Ground state of 11 particles with the logarithmic repulsion −ln r on a sphere under gravity

11 identical classical particles lie on the sphere ρ² + z² = 1, each with the energy U = 5(1 + z) (ρ is the distance from the z axis). Each of the 55 pairs adds v = −ln r, with r the straight-line distance. Enclose the lowest energy E₀ over all configurations.

Bounds, including the cost of any other n, are rounded outwards (lower ones down, upper ones up). Gaps come from the printed bounds, and shares of the gap are rounded so that they add up.

The tangent in r² at r = 1.48 gives v ≥ 0.10795 − 0.22827r² (rounded outwards). All points lie in a ball of squared radius 1, so Σ_pairs r² ≤ 121, while U ≥ 0, and E₀ ≥ −21.7.

The best of 600 numerical descents (point group Cs), with its particles grouped by place on the meridian, and with distances and energies from the unrounded positions:
particles | ρ | z | azimuths φ (°) | nearest r | ΣU | Σv within
7 | 0.89 to 0.92 | −0.46 to −0.38 | 0 51 103 153 207 257 309 | 0.7 to 0.76 | 20.21200 | −4.75629
4 | 0.44 to 0.45 | −0.895 | 0 91 180 269 | 0.62 to 0.64 | 2.09645 | 2.07682
Pairs between rows add −1.26199. The total, verified and rounded up, gives E₀ ≤ 18.3670.

Let K(x, x′) = Σ_m K_m(s, s′) cos m(φ − φ′), s being the place on the meridian. If each K_m is a positive semidefinite form in a few functions of s, then Σ_ij K, with i = j included, is a sum of squares. Subtracting it and sharing the one-body terms among the pairs gives E₀ ≥ 55 min [v − 2K(x, x′) + W(x) + W(x′)] with W = [U − K(x, x)]/10. With functions adapted to the trial configuration above, a semidefinite program picks K at sampled positions, and the minimum is then bounded rigorously on small cells that cover all positions. Its dual, the relaxed optimum, is a pair distribution that no configuration need have. The table gives its (uncertified) particle count and mean z in zones cut midway between the rows above. Gaps are relative to 11a|v′(a)| = 11.0, with a = 0.701 the median nearest distance.
functions for m = 0, 1, … | relaxed optimum | lower bound | gap | seconds
4 1 1 | 3.23 at −0.17, 7.77 at −0.82 | 14.43 | 36% | 4.6
5 3 1 1 | 2.32 at −0.1, 8.68 at −0.75 | 16.85 | 14% | 4.7
7 5 3 2 1 | 6.93 at −0.43, 4.07 at −0.87 | 18.186 | 1.6% | 5.2
9 7 6 5 3 2 1 | 6.94 at −0.42, 4.06 at −0.89 | 18.3503 | 0.15% | 7.7
12 10 9 8 6 5 4 3 2 1 | 7.02 at −0.42, 3.98 at −0.9 | 18.3580 | 0.082% | 21

A harmonic costs nothing on a thin ring where its own sum vanishes. On the trial's largest row, the unrounded angles give Σ_ij cos m(φ − φ′) = 0.001, 7×10⁻⁵, 0.01, 0.02, 0.0003, 0.05, 48.71, 0.1, 0.002 for m = 1 to 9. Of the best kernel's gap of 0.0090 (with shares from unrounded values), 12% is the trial's Σ_ij K, led by m = 4 (5%) and m = 3 (5%). Passing from sampled positions to whole cells loses 59%, and the rest is pairs above the minimum.

The number n of particles with z > cos(3π/4) ≈ −0.707 is 7 in the trial and 7.02 in the best kernel's relaxed optimum. Once n is fixed, pairs with two, one or no particles there can have separate minima. For n = 7 a new kernel gives 21 × 0.3332951 + 28 × 0.3341791 + 6 × 0.3339123 ≥ 18.3596. One more kernel is made for n = 0 to 6 together and one for n = 8 to 11 together (45 s in all), and each n takes the best bound from any kernel, the earlier ones included:
n | E, at least
0 to 4 | 18.4438
5 | 18.4158
6 | 18.3850
7 | 18.3596
8 | 18.3929
9 | 18.4368
10 to 11 | 18.4674
Every ground state thus has n = 7, and any other n costs at least 0.018 more. In all, 18.3596 ≤ E₀ ≤ 18.3670, a gap of 0.067% against the tangent's 364%.